A one-dimensional cluster A₂B₂ with contact forces

The real line holds two bosons A of mass 3 and two bosons B of mass 5. H = Σpᵢ²/2mᵢ + Σgᵢⱼδ(xᵢ − xⱼ) over six pairs (ħ = 1), where g(AA) = −3, g(AB) = −2 and g(BB) = 0. Is A₂B₂ stable, and where is the bottom E of its spectrum?

Decimal bounds, including those on the margin of stability, are rounded outwards (lower ones down, upper ones up). Percentages come from the printed bounds.

A pair of reduced mass μ has the cusp exp(−κ|x|), with κ = −μg: κ(AA) = 3 × 3/2 = 9/2, κ(AB) = 2 × 15/8 = 15/4 and κ(BB) = 0 × 5/2 = 0. So A₂ is bound at −½ × 9/2 × 3 = −27/4 and AB is bound at −½ × 15/4 × 2 = −15/4.

Hall–Post: the internal kinetic energy is the sum of the pairs' relative ones with weights (mᵢ + mⱼ)/16, and each weight divides that pair's energy. That gives E ≥ −(27/4)/(3/8) − 4 × (15/4)/(1/2) = −48.

Barta: E is at least the least Hψ/ψ of any positive ψ. The product ψ of the six cusps cancels every δ, and decays in each gap at the rate a = Σκ of the pairs spanning it. With vᵢ = −∂ᵢ ln ψ/mᵢ, the four orderings up to reflection have
ordering | a | v | Hψ/ψ = −Σ½mv² | probability
AABB | 12, 15, 15/2 | −4, −1, 3/2, 3/2 | −24 − 3/2 − 45/8 − 45/8 = −147/4 | 64/233
ABAB | 12, 12, 15/2 | −4, 0, 3/2, 3/2 | −24 − 27/8 − 45/8 = −33 | 80/233
ABBA | 12, 12, 12 | −4, 0, 0, 4 | −24 − 24 = −48 | 25/233
BAAB | 15/2, 12, 15/2 | −3/2, −3/2, 3/2, 3/2 | −45/8 − 27/8 − 27/8 − 45/8 = −18 | 64/233
The least value, in ABBA, proves E ≥ −48. The probabilities go as 1/Πa, halved for ABBA and BAAB with no separate mirror image, and averaging gives E ≤ −7344/233 ≤ −31.5193.

The v need not be a gradient. Squaring ∂ᵢ + mᵢvᵢ proves E ≥ −max Σ½mv² whenever the separation speeds of two neighbours, before and after their exchange, add up to at least −2g: 6 for AA, 4 for AB and 0 for BB. The optimum rounds to this, with v reversed and negated in mirror images.
ordering | v | Σ½mv²
AABB | −3.84, −0.84, 1.4, 1.4 | 32.9768
ABAB | −3.7, −0.49, 1.27, 1.95 | 33.06085
ABBA | −3.32, 0, 0, 3.32 | 33.0672
BAAB | −2.29, −1.5, 1.5, 2.29 | 32.9705
In ABAB, for instance, AB has 3.21 + 0.79 = 4 with BAAB, BA has 1.76 + 2.24 = 4 with AABB and AB has 0.68 + 3.32 = 4 with ABBA. Hence E ≥ −33.0672.

For an upper bound, let the rate in a gap depend freely on the two groups that it separates: a = 11.3 for A–AB₂, 9.1 for B–A₂B, 14.7 for A₂–B₂ and 13.1 for AB–AB.
ordering | probability, rounded to sum to 1 | v | Σ½mv² | contacts Σga
AABB | 0.3057 | −113/30, −17/15, 1.12, 1.82 | 34.63 | −33.9 − 29.4 = −63.3
ABAB | 0.3431 | −113/30, −0.36, 4/3, 1.82 | 32.55 | −22.6 − 26.2 − 18.2 = −67
ABBA | 0.1382 | −113/30, −0.36, 0.36, 113/30 | 43.21 | −22.6 − 22.6 = −45.2
BAAB | 0.2130 | −1.82, −4/3, 4/3, 1.82 | 21.90 | −18.2 − 39.3 − 18.2 = −75.7
The unrounded entries give E ≤ −32.3215, and sums of 3, 8 and 24 such functions, with identical particles told apart and then symmetrized, give −32.4676, −32.5565 and −32.5777 (1.0 s).

Against E ≤ −32.5777, relative gaps are 47% for Hall–Post, 47% for Barta and 1.4% for the unrounded v, whose bound is −33.0194 (7 ms). Uncertified, the optimum's multipliers (and the trial state) give probability 0.340 (0.346) to ABAB, 0.328 (0.313) to AABB and 0.165 (0.194) to BAAB, the trial state's three likeliest orderings, while ⟨δ⟩ is 6.41 (6.31) for AA, 5.85 (5.78) for AB and 3.96 (4.35) for BB.

The same bound on the fragments gives thresholds of at least −18.9268 for B + A₂B, at least −8.4241 for A + AB₂, −15/2 for AB + AB and −27/4 for A₂ + B₂. So A₂B₂ is stable, by at least 13.6509, or about 42% of |E|.